Bound states of a waveguide link with two leads

· · · · · · A ·
· · · · · · B C
· · D E F G H ·
· I J · K L M ·
· N · · · O · ·
← P · · · Q R ·
· · · · S T · ·
· · · · ↓ · · ·

The lettered columns are 2, 1, 2, 2, 2, 3 and 3 wide, and the rows, from the top, 2, 2, 2, 1, 2, 3 and 1 high. Each arrow continues its row or column to infinity. With hard walls, bound the eigenvalues λₙ of −∇² below the continuum.

Bounds are rounded outwards (lower ones down, upper ones up). Gaps and binding energies come from the printed numbers.

The leads are 2 and 3 wide, so the continuum's edge is π²/9 = 1.096623. Hersch's method gives each shared border its own number p, and adds p∫ψ² over that border to the energy on one side and −p∫ψ² on the other, which changes nothing in total. Each piece then separates into intervals with these Robin coefficients at their ends (∞ at walls), and λ₁ is at least the lowest piece's level. The table gives each interval's two coefficients and its ground state, with rounded constants and coordinates measured within the piece, and adds up the exact levels, each rounded down.

piece | x ends: ground state | y ends: ground state | level ≥
A | (∞, ∞): sin(πx/3) | (−0.67, ∞): sinh(0.523(2−y)) | 1.096 − 0.274 = 0.822
B | (∞, 1.28): sin(0.852x) | (−0.18, 0.67): sin(0.305(2−y) + 0.43) | 0.725 + 0.093 = 0.818
C | (−1.28, ∞): sinh(1.28(3−x)) | (∞, ∞): sin(πy/2) | −1.636 + 2.467 = 0.831
D | (∞, −1.27): sinh(0.925x) | (2.14, ∞): sin(1.30(2−y)) | −0.856 + 1.685 = 0.829
E | (1.27, −1.28): cosh(1.28x + 2.8) | (∞, ∞): sin(πy/2) | −1.639 + 2.467 = 0.828
F | (1.28, −0.48): sinh(0.376x + 0.30) | (0.4, ∞): sin(0.979(2−y)) | −0.142 + 0.959 = 0.817
G | (0.48, −0.37): sinh(0.338x + 0.88) | (0.37, ∞): sin(0.968(2−y)) | −0.115 + 0.936 = 0.821
H | (0.37, ∞): sin(0.688(3−x)) | (0.7, 0.18): cos(0.586y − 0.87) | 0.473 + 0.343 = 0.816
I | (∞, −1.91): sinh(1.91x) | (1.27, ∞): sin(2.11(1−y)) | −3.642 + 4.461 = 0.819
J | (1.91, ∞): sin(2.27(1−x)) | (∞, −2.14): sinh(2.07y) | 5.153 − 4.299 = 0.854
K | (∞, −0.93): sinh(0.876x) | (∞, −0.4): sin(1.26y) | −0.767 + 1.598 = 0.831
L | (0.93, 0.36): cos(0.700x − 0.93) | (1.27, −0.37): sin(0.574y + 0.42) | 0.490 + 0.329 = 0.819
M | (−0.36, ∞): sinh(0.165(3−x)) | (∞, −0.7): sin(0.921y) | −0.028 + 0.847 = 0.819
N | (∞, ∞): sin(πx/2) | (0.53, −1.27): cosh(1.28y + 0.44) | 2.467 − 1.630 = 0.837
O | (∞, ∞): sin(πx/2) | (0.52, −1.27): cosh(1.28y + 0.43) | 2.467 − 1.630 = 0.837
P | (0.53, ∞): sin(1.02(2−x)) | (∞, −0.53): sinh(0.471y) | 1.048 − 0.222 = 0.826
Q | (∞, 0.57): sin(1.04x) | (1.25, −0.52): sinh(0.498y + 0.42) | 1.074 − 0.248 = 0.826
R | (−0.57, ∞): sinh(0.522(3−x)) | (∞, ∞): sin(πy/3) | −0.273 + 1.096 = 0.823
S | (∞, −1.91): sinh(1.91x) | (1.28, ∞): sin(2.12(1−y)) | −3.642 + 4.473 = 0.831
T | (1.91, ∞): sin(1.28(2−x)) | (∞, −1.25): sinh(0.888y) | 1.628 − 0.789 = 0.839

The lead at P, with p = −0.53, has π²/9 − 0.53² ≥ 0.815 and the lead at S, with p = −1.28, has π²/4 − 1.28² ≥ 0.829. So λ₁ ≥ 0.815.

Cutting off a lead 1.5 widths down with a Robin wall of coefficient κ leaves a tail that costs at least its threshold minus κ². So λₙ is at least the smaller of that and the cut region's n-th level, which finite elements bound by Lehmann–Goerisch. The same functions, with tails that decay at the rate κ, give upper bounds. Binding is the edge minus the upper bound.

n | widest lead's κ | lower | upper | binding/edge | gap/binding
1 | 0.3895 | 0.944772 | 0.944799 | 13.8% | 0.018%

Neumann cuts at the arrows' tails (Robin ones in narrower leads) leave level 2 at or above 1.257, so exactly one level lies below the edge. The maps give the trial probabilities in percent (uncertified).

n = 1, with under 1% in the leads:
 ·  ·  ·  ·  ·  3  ·
 ·  ·  ·  ·  · 22  1
 · <1 <1  3 17 40  ·
<1 <1  ·  1  7  5  ·
<1  ·  ·  ·  1  ·  ·
<1  ·  ·  · <1 <1  ·
 ·  ·  · <1 <1  ·  ·